Resonant atoms and molecules on the hyperkagome lattice at filling 1

Each site of the infinite hyperkagome lattice (corner-sharing triangles in three dimensions) holds any number of atoms a and molecules b, with n = n_a + 2n_b. A site has 4 neighbours.
H = −Σ_⟨ij⟩ K_ij + Σ u_i, with K_ij = a_i†a_j + ½b_i†b_j + h.c. and u = 15n(n − 1) − 15n_b − (15/4)(b†a² + h.c.).
Bound e, the lowest energy per site at mean density ⟨n⟩ = 1.

Bounds and percentage ranges are rounded outwards (lower ends down, upper ends up), and the tail's coefficients down. Gaps and other percentages come from the printed numbers.

Anderson's bound writes H as a sum of overlapping cluster Hamiltonians h, each at least its lowest level. A chemical potential handles the density: replacing u by v = u − 2n shifts e by −2. Each h conserves N = Σ n, so small N can be diagonalized (levels at or near the minimum are rounded down, to certified floors). For the tail of large N, h is bounded by a sum of one-site floors, since ±K_ij ≤ n_i + n_j, and b†a² + h.c. ≤ 4n_b + ¼n_a(n_a − 1) gives u ≥ −(465/16)n + (225/16)n².
A bond has h = −K₁₂ + ¼(v₁ + v₂). On |b, 0⟩, |a, a⟩, |a², 0⟩ (symmetrized) it is [9/4, 0, −(15/16)√2; 0, −1, −2; −(15/16)√2, −2, 13/2]. For N = 0…4 the lowest levels are 0, −1.5, −1.5289, 1.373, 4.584. For whole n the floor is 3.5156n² − 8.7657n ≥ 9n − 21.6567 on each end, so h ≥ 9N − 43.3134, which is at least 1.6866 from N = 5 on. So e ≥ 2 + 2 × (−1.5289) ≥ −1.058.

For the star of bonds around a site, let h be 0.76u − 6.95n at the centre, plus the mean of 0.24u − 0.55n − 2K over its 4 neighbours. For N = 0…8 the lowest levels are 0, −7.094, −7.503, −7.789, −7.946, −7.9499, −7.291, −6.57, −5.81, and none is below −5.025 from there to N = 16. For whole n the floor is 10.6875n² − 31.0375n ≥ 3.5n − 26.325 on the centre and 0.84375n² − 2.38125n ≥ 3.5n − 10.05 on each of 4 tips, so h ≥ 3.5N − 66.525, which is at least −7.025 from N = 17 on. The stars add up to H with u replaced by u − 7.5n, so e ≥ 7.5 − 7.9499 ≥ −0.450.

Trial states bound e from above. The best Gutzwiller product of one-site states that was found has n = 1. On-site energy 0 and hopping 0 give e ≤ 0.000. Products of clusters of 2 sites, holding 1/4 of the bonds, give −0.070. Those of 3 sites, holding 1/2 of the bonds, give −0.157. A pair gas starts from n = 1 everywhere, each site in its lowest state, with energy 0. Exciting a bond to the normalized first-order correction to its two sites costs Δ = 25, with matrix element τ = 1.8856. Let ψ be the square root of a distribution that excites disjoint bonds with weight y² each, y = 0.073. As ψ ≥ 0 and no off-diagonal element of H is positive, other hops can be dropped, and a bond that is excited with probability w adds at most w(Δ − 2τ/y). The monomer–dimer recursion gives w ≥ 0.0051384. With 2 bonds per site that adds at most −0.27398, so e ≤ −0.273.

In the table, a cluster's bonds first have equal weights within a class, each with its share of its ends. Then each u, n and bond gets its own weight. The chemical potential is optimized for every entry. Sectors up to the listed N are certified one by one, on symmetric states, which hold the lowest level by Perron–Frobenius. A star's rim is the bonds among its tips. Gaps from the reweighted bounds to −0.273 are relative to T = 0.531, the size of the retained hopping energy in the pair gas.
clusters | sites | N ≤ | states in the largest sector | e ≥ (equal) | e ≥ (reweighted) | gap | seconds
bonds | 2 | 18 | 195 | −1.058 | −1.058 | 148% | 0.2
pairs of adjacent bonds | 3 | 8 | 158 | −0.763 | −0.724 | 85% | 0.3
triangles | 3 | 8 | 60 | −0.676 | −0.676 | 76% | 0.07
stars | 5 | 16 | 9889 | −0.507 | −0.450 | 33% | 6
stars with their rims | 5 | 16 | 23400 | −0.523 | −0.449 | 33% | 10

Once averaged over the lattice's symmetries, a state has the same ⟨n⟩, ⟨u⟩ and ⟨K⟩ throughout each class, and reweighting exploits that. The optimum of the equally weighted stars with their rims has these uncertified averages:
part | averages | its best share of the class's u or K
α: 1 site of degree 4 | ⟨n⟩ = 1.00, ⟨u⟩ = 0.649 | 0.73
β: 4 sites of degree 2 | ⟨n⟩ = 1.00, ⟨u⟩ = 0.561 | 0.27
4 bonds α–β | ⟨K⟩ = 0.51 | 0.97
2 bonds β–β | ⟨K⟩ = 0.65 | 0.03
After reweighting, ⟨u⟩ = 0.563 on sites and ⟨K⟩ = 0.51 on bonds. Leaving the weights of n, of u or of the bonds unoptimized gives −0.494, −0.509 or −0.521. With all weights free, also making equivalent sites agree on every P(n) up to n = 4 gives −0.436. At the reweighted optimum (−0.449) the 5-site cluster has N = 5. Thus −0.436 ≤ e ≤ −0.273, and the Gutzwiller bound is too high by 51% to 83% of T.

With the hopping scaled by s, using reweighted stars:
s | e ≥ | Gutzwiller e ≤
1/4 | −0.024 | 0.000
1/2 | −0.098 | 0.000
3/4 | −0.237 | 0.000
5/4 | −0.747 | −0.064
3/2 | −1.129 | −0.316
2 | −2.134 | −1.178
As e is concave in s, the true hopping energy at s = 1 is at least (−1.129 + 0.273)/0.5 = −1.712 and at most (−0.273 + 0.098)/0.5 = −0.35.